Bose–Bose mixture on the strained honeycomb lattice at filling 1 + 1

Each site of the infinite strained honeycomb lattice (zigzag chains, joined by vertical bonds) holds any number of bosons a and b, with n = n_a + n_b. A site has 2 zigzag bonds and 1 vertical bond.
H = −Σ_zigzag K_ij − ½ Σ_vertical K_ij + Σ u_i, with K_ij = a_i†a_j + b_i†b_j + h.c. and u = 5n_a(n_a − 1) + 5n_b(n_b − 1) + (15/2)n_a n_b.
Bound e, the lowest energy per site at mean density ⟨n_a⟩ = 1 and ⟨n_b⟩ = 1.

Bounds and percentage ranges are rounded outwards (lower ends down, upper ends up), and the tail's coefficients down. Gaps and other percentages come from the printed numbers.

Anderson's bound writes H as a sum of overlapping cluster Hamiltonians h, each at least its lowest level. A chemical potential handles the density: replacing u by v = u − 8.2n shifts e by −16.4. Each h conserves N = Σ n, so small N can be diagonalized (levels at or near the minimum are rounded down, to certified floors). For the tail of large N, h is bounded by a sum of one-site floors, since ±K_ij ≤ n_i + n_j, and minimizing over the composition gives u ≥ (35/8)n² − 5n. Of the coefficients of n_a and n_b, the lower is used for n.
A zigzag bond has h = −K₁₂ + 0.4(v₁ + v₂). On |ab, ab⟩, |a², b²⟩, |ab², a⟩, |a²b, b⟩, |a²b², 0⟩ (symmetrized) it is [−7.12, 0, −2, −2, 0; 0, −5.12, −√2, −√2, 0; −2, −√2, −3.12, 0, −√2; −2, −√2, 0, −3.12, −√2; 0, 0, −√2, −√2, 6.88]. For N = 0…4 the lowest levels, with their (N_a, N_b), are 0, −4.28 (1, 0), −7.56 (1, 1), −8.898 (2, 1), −8.9069 (2, 2). For whole n the floor is 1.75n² − 6.28n ≥ 2.5n − 10.59 on each end, so h ≥ 2.5N − 21.18, which is at least −8.68 from N = 5 on.
A vertical bond has 1/2 times the h of a zigzag bond.
So e ≥ 16.4 − 8.9069 + 1/2 × (−4.4535) ≥ 5.266.

For the star of bonds around a site, let h be 0.66u − 7.48n_a − 7.46n_b at the centre, plus the mean of 0.31u − 3.22n_a − 3.2n_b − K over its 2 zigzag neighbours, plus 0.03u − 0.11n_a − 0.1n_b − 0.25K for its vertical neighbour. For N = 0…10 the lowest levels, with their (N_a, N_b), are 0, −7.572 (1, 0), −10.702 (1, 1), −12.57 (2, 1), −14.122 (2, 2), −14.912 (3, 2), −15.37 (3, 3), −15.5364 (4, 3), −15.517 (4, 4), −15.272 (5, 4), −14.866 (5, 5), and none is below −14.259 from there to N = 14. For whole n the floor is 2.8875n² − 12.03n ≥ n − 14.51 on the centre, 0.67812n² − 2.885n ≥ n − 5.55192 on each of 2 tips and 0.13125n² − 0.51n ≥ n − 4.335 on one tip, so h ≥ N − 29.949, which is at least −14.949 from N = 15 on. The stars add up to H with u replaced by u − 10.81n_a − 10.76n_b, so e ≥ 21.57 − 15.5364 ≥ 6.033.

Trial states bound e from above. The best Gutzwiller product of one-site states that was found has probabilities P(0), P(1), … ≈ 0.004, 0.174, 0.649, 0.165, 0.008, <0.001, … with |⟨a⟩| = 0.77 and |⟨b⟩| = 0.77. From its unrounded amplitudes, on-site energy 9.7755 and hopping −2.9865 give e ≤ 6.789. Products of clusters of 2 sites, holding 1/2 of the zigzag bonds, give 6.673.

In the table, a cluster's bonds first have equal weights within a class, each with its share of its ends. Then each u, n_a, n_b and bond gets its own weight. The chemical potential is optimized for every entry. Sectors up to the listed N (lower for a row's smaller clusters) are certified one by one, on symmetric states, which hold the lowest level by Perron–Frobenius. Gaps from the reweighted bounds to 6.673 are relative to T = 2.98, the size of the hopping energy in the cluster product.
clusters | sites | N ≤ | states in the largest sector | e ≥ (equal) | e ≥ (reweighted) | gap | seconds
bonds | 2, 2 | 18 | 50 | 5.266 | 5.266 | 47% | 2
pairs of adjacent bonds of one class + vertical bonds | 3, 2 | 9 | 162 | 5.654 | 5.703 | 33% | 1
stars | 4 | 14 | 7400 | 5.991 | 6.055 | 21% | 28

Once averaged over the lattice's symmetries, a state has the same ⟨n⟩, ⟨u⟩ and ⟨K⟩ throughout each class, and reweighting exploits that. The optimum of the equally weighted stars has these uncertified averages:
part | averages | its best share of the class's u or K
α: 1 site of degree 3 | ⟨n⟩ = 2.00, ⟨u⟩ = 9.42 | 0.66
β: 2 sites of degree 1 | ⟨n⟩ = 2.00, ⟨u⟩ = 8.97 | 0.31
γ: 1 site of degree 1 | ⟨n⟩ = 1.99, ⟨u⟩ = 8.43 | 0.03
2 zigzag bonds α–β | ⟨K⟩ = 2.62 | 1.00
1 vertical bond α–γ | ⟨K⟩ = 2.13 | 1.00
After reweighting, ⟨u⟩ = 9.27 on sites, ⟨K⟩ = 2.60 on zigzag bonds and ⟨K⟩ = 2.45 on vertical bonds. Leaving the weights of n or of u unoptimized gives 6.009 or 5.991. With all weights free, also making equivalent sites agree on every P(n) up to n = 5 gives 6.056. At the reweighted optimum (6.055) the 4-site cluster has N = 8, and P(n) ≈ 0.003, 0.143, 0.710, 0.140, 0.004, <0.001, … on a site of degree 3, against 0.003, 0.167, 0.664, 0.159, 0.007, <0.001, … in the cluster product. Thus 6.056 ≤ e ≤ 6.673, and the Gutzwiller bound is too high by 3.8% to 25% of T.

With the hopping scaled by s, using reweighted pairs of adjacent bonds of one class + vertical bonds:
s | e ≥ | Gutzwiller e ≤
1/4 | 7.400 | 7.501
1/2 | 7.072 | 7.501
3/4 | 6.492 | 7.412
5/4 | 4.780 | 5.974
3/2 | 3.777 | 5.065
2 | 1.636 | 3.088
As e is concave in s, the true hopping energy at s = 1 is at least (1.636 − 6.673)/1 = −5.037 and at most (6.673 − 7.4)/0.75 < −0.969.